Certifying the spin gap of a C₁₂H₁₀ hydrocarbon with one square and one hexagon in the extended Hubbard model

The molecule is C₁₂H₁₀, with the SMILES C=C1C=CC=C(C2=CC=C2)C1=C. Its 12 carbons, numbered in that order, have one π orbital each, and the 13 bonds are 1–2–…–10, 11–12, 2–11, 6–11 and 7–10. The Hamiltonian is H = −t Σ hᵢⱼ + U Σ nᵢ↑nᵢ↓ + V Σ (nᵢ − 1)(nⱼ − 1), where hᵢⱼ = Σσ (c†ᵢσ cⱼσ + h.c.) hops along a bond. Here t = 1, U = 6 and V = 1.5 on the bonds, so energies are in units of t.

For 12 π electrons in this finite lattice model, E(S) is the lowest energy with total spin S. Which spin lies lowest, and by how much?

Bounds are rounded outwards (lower ones down, upper ones up). Gaps and ratios come from the rounded numbers.

The Hückel levels are ±2.383, ±1.986, ±1.299, ±1.230, ±0.418 and 0 (twice), so 12 free electrons leave an open shell, with two in the two orbitals at 0. That level is spanned by |1⟩ − |3⟩ + |5⟩ − |7⟩ + |9⟩ and |8⟩ − |10⟩, which share no atom. Atoms 1, 3, 5, 7, 9 and 11 form one sublattice, against six in the other, so Ovchinnikov's rule suggests S = 0. The table has the first four of the seven possible spins.

S | multiplets | free electrons | E(S) ≤ (Lanczos vector)
0 | 226,512 | −14.63 | −6.349
1 | 382,239 | −14.63 | −6.149
2 | 196,625 | −13.80 | −5.712
3 | 44,044 | −11.34 | −4.811

The trial states suggest Δ = E(1) − E(0) ≈ 0.200, but a positive lower bound on Δ needs a lower bound on E(1) above −6.349. We minimize ⟨H⟩ over moments for which ⟨A†B⟩ is a positive semidefinite matrix, and verify the dual solution in interval arithmetic. The sector enters as ⟨A†Z⟩ = 0 for Z = Σnᵢ − 12 and the total Sᶻ − S and S⁺, which annihilate a multiplet's top state. Moments are averaged over particle–hole conjugation and the symmetry (8↔10). Rung 0 draws A and B from 1, cᵢσ, nᵢ, nᵢ↑nᵢ↓, cᵢ↑cᵢ↓ and the spins Sᵢ, and each later rung adds a family, all together with adjoints, spin-rotated images and i ↔ j.

rung | added | moments | seconds | E(0) ≥ | E(1) ≥ | Δ ≥ | Δ ≤
0 | – | 265 and 469 | 0.7 | −14.633 | −14.633 | −8.284 | 8.484
1 | nᵢ↓cᵢ↑ on the 12 atoms | 346 and 636 | 1.0 | −9.910 | −9.691 | −3.342 | 3.761
2 | c†ᵢσ cⱼσ′ and cᵢσ cⱼσ′ on the 13 bonds | 744 and 1578 | 5.7 | −7.817 | −7.517 | −1.168 | 1.668
3 | Sᶻᵢcⱼ↑ + S⁻ᵢcⱼ↓ on the 13 bonds | 1030 and 2152 | 12 | −7.110 | −6.953 | −0.604 | 0.961
4 | nᵢcⱼ↑ on the 13 bonds | 1484 and 3076 | 26 | −6.991 | −6.827 | −0.478 | 0.842
5 | c†ⱼ↓cᵢ↑cᵢ↓ on the 13 bonds | 2106 and 4333 | 56 | −6.868 | −6.718 | −0.369 | 0.719

No rung proves Δ > 0: the last leaves 0.569 between the bounds on E(1), which is 2.8 times the expected gap. The differences of each rung's two lower bounds, 0.219, 0.300, 0.157, 0.164 and 0.150 from rung 1 on, are only estimates. At rung 3, a rotation-invariant mixture with only ⟨S²⟩ ≥ 2 has 1030 moments and gives E(1) ≥ −7.120, a loss of 0.167. Keeping Sᶻ = 1 but dropping the condition on S⁺ gives −6.960, a loss of 0.007.

Some uncertified moments at rung 5, beside the symmetry-averaged trial states', are:

moment | S = 0, optimum | S = 0, trial | S = 1, optimum | S = 1, trial
⟨Sᶻ₁⟩ | 0.000 | 0.000 | 0.237 | 0.277
⟨Sᶻ₂⟩ | 0.000 | 0.000 | −0.018 | −0.063
⟨Sᶻ₃⟩ | 0.000 | 0.000 | 0.103 | 0.169
⟨Sᶻ₄⟩ | 0.000 | 0.000 | 0.008 | −0.026
⟨Sᶻ₅⟩ | 0.000 | 0.000 | 0.078 | 0.107
⟨Sᶻ₆⟩ | 0.000 | 0.000 | 0.034 | 0.062
⟨Sᶻ₇⟩ | 0.000 | 0.000 | 0.053 | −0.018
⟨Sᶻ₈⟩ | 0.000 | 0.000 | 0.145 | 0.204
⟨h₁₂⟩ | 0.984 | 1.071 | 0.883 | 0.907
⟨h₂₃⟩ | 0.838 | 0.704 | 0.874 | 0.845
⟨h₂,₁₁⟩ | 0.697 | 0.625 | 0.741 | 0.630
⟨h₃₄⟩ | 1.010 | 1.063 | 0.950 | 0.852
⟨h₄₅⟩ | 0.935 | 0.813 | 0.979 | 1.019
⟨h₅₆⟩ | 0.947 | 0.983 | 0.877 | 0.722
⟨h₆₇⟩ | 0.800 | 0.672 | 0.822 | 0.852
⟨h₆,₁₁⟩ | 0.738 | 0.651 | 0.784 | 0.720
electrons per orbital at −1.230 | 1.709 | 1.665 | 1.692 | 1.645
electrons per orbital at −0.418 | 1.367 | 1.368 | 1.286 | 1.309
electrons per orbital at 0.000 | 1.000 | 1.000 | 1.000 | 1.000
electrons per orbital at 0.418 | 0.633 | 0.632 | 0.714 | 0.691

For other values of V the first rungs give these lower bounds on Δ.

V | E(0) ≤ | E(1) ≤ | difference | rung 1 | rung 2 | rung 3
0 | −5.217 | −5.041 | 0.176 | −1.056 | −1.012 | −0.319
0.75 | −5.730 | −5.542 | 0.188 | −1.962 | −1.070 | −0.431
3 | −8.907 | −8.569 | 0.338 | −8.196 | −2.078 | −2.074
6 | −43.681 | −37.683 | 5.998 | −2.428 | 4.255 | 4.256